How many s, p, d and f electrons does Dy⁴²⁺ have?

Dy⁴²⁺ (chromium-like dysprosium) has 24 electrons and a fixed nucleus, with H = Σᵢ(−½∇ᵢ² − 66/rᵢ) + W (continuum, nonrelativistic, atomic units), where W sums 1/rᵢⱼ over 276 pairs. Let n count the electrons with orbital angular momentum l. Bound ⟨n⟩ in an exact ground state, of energy E.

Bounds are rounded outwards (lower ones down, upper ones up). The gap and percentages come from the printed numbers.

The Hartree–Fock determinant [Ar] 3d⁶ ⁵D gives E ≤ −10320. So for any number t, a lower bound L on H + tn gives, in the ground state, t⟨n⟩ ≥ L − E ≥ L + 10320. Smearing the 24 electrons to Gaussians of width s lowers their repulsion, and their difference from a screening charge (charges q shaped like exp(−r²/a²)) has a positive Coulomb energy. Dropping that square gives Onsager's inequality W ≥ Σᵢu(rᵢ) − D, with u(r) = maxₛ[Σq erf(r/√(a² + s²))/r − 1/(√(2π)s)] and D = ΣΣqq′/√(π(a² + a′²)). That leaves independent electrons, whose lowest levels we add up. At t = 0, (q, a) = (2, 0.024), (7.2, 0.072), (14.8, 0.2) gives D ≤ 1736.22 (the unrounded sum of self-energies near 66.5, 287, 437 and cross terms near 214, 166, 566). At a few radii, with one term for each Gaussian and the smeared electron's self-energy last, adding the terms as rounded:

r | best s | u(r) | screened charge 66 − ru
0.01 | 0.015 | 77 + 110 + 83 − 27 = 243 | 63.6
0.02 | 0.017 | 66 + 107 + 83 − 23 = 233 | 61.3
0.05 | 0.027 | 38.0 + 92.5 + 81.1 − 14.8 = 196.8 | 56.2
0.1 | 0.043 | 19.9 + 65.4 + 75.6 − 9.3 = 151.6 | 50.8
0.2 | 0.076 | 10.0 + 35.8 + 60.2 − 5.2 = 100.8 | 45.8
0.5 | 0.21 | 4.00 + 14.38 + 29.16 − 1.90 = 45.64 | 43.2

Lower bounds on the filled levels of −½∇² − 66/r + u are 1s² −1949.23, 2s² −383.77, 2p⁶ −371.55, 3s² −140.43, 3p⁶ −135.13, 3d⁶ −125.60, so E ≥ −8740.54 − 1736.22 ≥ −10477. That gap, 157 or 1.5% of the upper bound's size, gets divided by t, so t can't be small, while a large t distorts the atom.

The term tn shifts every level of one l by t, so t > 0 bounds the count from below and t < 0 from above. Each time the screening is refitted and the levels are refilled. An l that the determinant leaves empty is only lowered. The table has the best t of a round series, and, if that gives information, a smaller and a larger one.

l | t | L | count
s | 100 | −10047 | ≥ 2.7
s | 200 | −9647 | ≥ 3.3
s | 500 | −8928 | ≥ 2.7
s | −30 | −10657 | ≤ 11.3
s | −70 | −10927 | ≤ 8.7
s | −150 | −11842 | ≤ 10.2
p | 30 | −10198 | ≥ 4.0
p | 70 | −9891 | ≥ 6.1
p | 150 | −9411 | ≥ 6.0
p | −30 | −10837 | ≤ 17.3
p | −70 | −11378 | ≤ 15.2
p | −150 | −12905 | ≤ 17.3
d | 20 | −10357 | ≥ −1.9 (no information)
d | 50 | −10177 | ≥ 2.8
d | 100 | −10123 | ≥ 1.9
d | −30 | −10738 | ≤ 14.0
d | −70 | −11139 | ≤ 11.7
d | −150 | −12246 | ≤ 12.9
f | −30 | −10477 | ≤ 5.3
f | −70 | −10493 | ≤ 2.5
f | −150 | −11520 | ≤ 8.0

With the s levels lowered by 70, (q, a) = (2.2, 0.025), (7.6, 0.076), (13.8, 0.22) gives D ≤ 1624.75 and, per electron, the lower bounds 1s² −2026.07, 2s² −459.65, 2p⁶ −377.70, 3s² −213.72, 4s² −143.22, 3p⁶ −138.63, 3d⁴ −129.63, so H + tn ≥ −9301.82 − 1624.75 ≥ −10927. Compared with t = 0, the filling has 2 more in 4s, with 2 fewer in 3d. Hence the s count is ≤ (−10927 + 10320)/(−70) ≤ 8.7.

With the p levels lowered by 70, (q, a) = (2.7, 0.027), (8.2, 0.084), (12.6, 0.29) gives D ≤ 1446.55 and, per electron, the lower bounds 1s² −1966.68, 2p⁶ −458.32, 2s² −399.96, 3p⁶ −214.90, 3s² −149.62, 4p⁶ −143.23, so H + tn ≥ −9931.22 − 1446.55 ≥ −11378. Compared with t = 0, the filling has 6 more in 4p, with 6 fewer in 3d. Hence the p count is ≤ (−11378 + 10320)/(−70) ≤ 15.2.

With the f levels lowered by 70, (q, a) = (2.2, 0.025), (7.2, 0.074), (14.3, 0.25) gives D ≤ 1498.75 and, per electron, the lower bounds 1s² −1965.32, 2s² −397.33, 2p⁶ −385.84, 3s² −147.10, 3p⁶ −142.32, 3d⁶ −134.21, so H + tn ≥ −8993.72 − 1498.75 ≥ −10493. The filling is that of t = 0. Hence the f count is ≤ (−10493 + 10320)/(−70) ≤ 2.5.

Taking the best rows, and that each count lies between 0 and 24:

l | determinant | certified
s | 2 + 2 + 2 | 3.3 to 8.7
p | 6 + 6 | 6.1 to 15.2
d | 6 | 2.8 to 11.7
f | 0 | 0.0 to 2.5

The lower bounds account for 12.2 of the 24 electrons, or 51%. The table shows a positive mean count for s, p and d, and leaves that open for f.